Building a superpotential for a sum of two powers, one function at a time

In the continuum in three dimensions, H = −∇² + V(r) (ħ = 1, mass ½), with V(r) = r^(3/2) − 1/√r. Bound the lowest level E with ℓ = 0 and with ℓ = 1 by factorizing H. Errors are relative to the kinetic energy.

Bounds are rounded outwards (lower ones down, upper ones up). Errors come from the printed numbers, unless stated otherwise; those marked "under" are worst cases, rounded up.

For ℓ = 0 and any φ(r), let A = d/dr − 1/r + φ. On reduced radial functions H = A†A + L, where L = V + φ′ + 2φ/r − φ², so E ≥ inf L (Barta), as A†A ≥ 0. If the solution of Au = 0 has a finite norm and energy, it gives the upper bound ⟨L⟩. Maximizing inf L is a convex problem. Of 34 candidate terms, each step adds the one that does best and can be rounded and proved in interval arithmetic, with near ties going to the shorter formula. A few of the others, picked by rank, are compared with it, using unrounded and uncertified optima. The tables give each step's bounds, L at a few radii, and the time to round and prove the lower bound. Errors are measured from the middle of the node count's interval.

1. Alone, √r leaves an error of 19%. Using √(0.2 + r) instead would make it 1.3 times as large, and using a constant instead would make it 3.0 times as large. With φ = √r, L = 1.5/√r − r + r^(3/2) ≥ 1.48, tightest at r ≈ 1.1. Here u = r exp(−2r^(3/2)/3).
2. Adding r/√(25 + r²) removes 97% of the error. That gain would be 89% as large with r/(25 + r²), under 1% with 1/(5 + r) and under 1% with 1/r. With φ = 0.416√r + 2.74r/√(25 + r²), L = 0.04/√r − 0.173056r + r^(3/2) + 8.22/√(25 + r²) − 2.27968r^(3/2)/√(25 + r²) − 7.5076r²/(25 + r²) − 2.74r²/(25 + r²)^(3/2) ≥ 1.7192, tightest at r ≈ 0.46 and 1.5. Here u = r exp(−104r^(3/2)/375 − 2.74√(25 + r²)).
3. Adding r e^(−0.04r²) removes 57% of the error. That gain would be 84% as large with r/(25 + r²), 1.8% with 1/(2 + r) and under 1% with 1/r. With φ = 0.435√r + 3.6r/√(25 + r²) − 0.1918r e^(−0.04r²), φ′ = 0.2175/√r + 90/(25 + r²)^(3/2) + 0.007672(2r² − 25)e^(−0.04r²) and L ≥ 1.7236, tightest at r ≈ 0.74 and 1.9.
4. Adding r/√(1 + r²) removes 93% of the error. That gain would be 92% as large with r e^(−0.5r). With φ = 0.402√r + 3.96r/√(25 + r²) − 0.26693r e^(−0.04r²) + 0.04779r/√(1 + r²), φ′ = 0.201/√r + 99/(25 + r²)^(3/2) + 0.0106772(2r² − 25)e^(−0.04r²) + 0.04779/(1 + r²)^(3/2) and L ≥ 1.72675, tightest at r ≈ 0.27, 0.96 and 2.0.
5. Adding r/√(4 + r²) removes 68% of the error. That gain would be 98% as large with r e^(−0.25r²). With φ = 0.4037√r + 4.01r/√(25 + r²) − 0.2907r e^(−0.04r²) + 0.03952r/√(1 + r²) + 0.038566r/√(4 + r²), φ′ = 0.20185/√r + 100.25/(25 + r²)^(3/2) + 0.011628(2r² − 25)e^(−0.04r²) + 0.03952/(1 + r²)^(3/2) + 0.154264/(4 + r²)^(3/2) and L ≥ 1.726904, tightest at r ≈ 0.40, 1.1 and 2.0.

A validated node count gives 1.72697766 < E < 1.72697767, with a kinetic energy near 1.31.
step | lower | error | upper | error | L(0.2) | L(0.65) | L(1.1) | L(1.8) | L(3) | time
1 | 1.48 | 19% | 1.749 | 1.7% | 3.24 | 1.73 | 1.48 | 1.73 | 3.06 | 8 ms
2 | 1.7192 | 0.59% | 1.72721 | 0.018% | 1.7333 | 1.7207 | 1.7220 | 1.7236 | 1.967 | 40 ms
3 | 1.7236 | 0.26% | 1.7269861 | 0.00064% | 1.7783 | 1.7241 | 1.7254 | 1.7238 | 1.7719 | 60 ms
4 | 1.72675 | 0.017% | 1.72697783 | 0.000013% | 1.72708 | 1.72700 | 1.72680 | 1.72683 | 1.73392 | 0.1 s
5 | 1.726904 | 0.0056% | 1.726977671 | under 9×10⁻⁷% | 1.72864 | 1.727002 | 1.726906 | 1.726915 | 1.727165 | 0.2 s

Refitting without one term multiplies the final unrounded error by ∞ (√r), 190 (r/√(25 + r²)), 36 (r e^(−0.04r²)), 17 (r/√(1 + r²)) and 3.1 (r/√(4 + r²)). At step 5 the dual optimum (uncertified), the lowest-energy distribution that these terms can't rule out, puts probabilities 0.1586, 0.5783, 0.2579 and 0.0052 at r ≈ 0.402, 1.06, 1.96 and 3.45. Its ⟨r⟩ ≈ 1.20 and ⟨V⟩ ≈ 0.414 compare with the true 1.20 and 0.416.

For ℓ = 1, L = V + φ′ + 4φ/r − φ².

1. Alone, √r leaves an error of 14%. Using √(0.5 + r) instead would make it 1.4 times as large, and using a constant instead would make it 2.6 times as large. With φ = √r, L = 3.5/√r − r + r^(3/2) ≥ 3.19, tightest at r ≈ 1.6. Here u = r² exp(−2r^(3/2)/3).
2. Adding r/√(25 + r²) removes 93% of the error. That gain would be 98% as large with r e^(−r). With φ = 0.25√r + 3.17r/√(25 + r²), L = 0.125/√r − 0.0625r + r^(3/2) + 15.85/√(25 + r²) − 1.585r^(3/2)/√(25 + r²) − 10.0489r²/(25 + r²) − 3.17r²/(25 + r²)^(3/2) ≥ 3.435, tightest at r ≈ 0.48 and 2.0. Here u = r² exp(−r^(3/2)/6 − 3.17√(25 + r²)).
3. Adding r e^(−0.04r²) removes 86% of the error. That gain would be 90% as large with r/(25 + r²). With φ = 0.3√r + 4.16r/√(25 + r²) − 0.2491r e^(−0.04r²), φ′ = 0.15/√r + 104/(25 + r²)^(3/2) + 0.009964(2r² − 25)e^(−0.04r²) and L ≥ 3.4513, tightest at r ≈ 1.1 and 2.4.

A validated node count gives 3.45391773 < E < 3.45391774, with a kinetic energy near 1.94.
step | lower | error | upper | error | L(0.5) | L(1.1) | L(1.7) | L(2.3) | L(3) | time
1 | 3.19 | 14% | 3.491 | 1.9% | 4.80 | 3.39 | 3.20 | 3.50 | 4.22 | 8 ms
2 | 3.435 | 0.98% | 3.45463 | 0.037% | 3.436 | 3.450 | 3.439 | 3.447 | 3.583 | 40 ms
3 | 3.4513 | 0.13% | 3.4539243 | 0.00034% | 3.4987 | 3.4515 | 3.4530 | 3.4514 | 3.4593 | 60 ms

At step 2 the dual optimum (uncertified), the lowest-energy distribution that these terms can't rule out, puts probabilities 0.12 and 0.88 at r ≈ 0.520 and 1.89. Its ⟨r⟩ ≈ 1.73 and ⟨V⟩ ≈ 1.53 compare with the true 1.70 and 1.51.

These factorizations alone put the excitation energy between 1.7243 and 1.7271.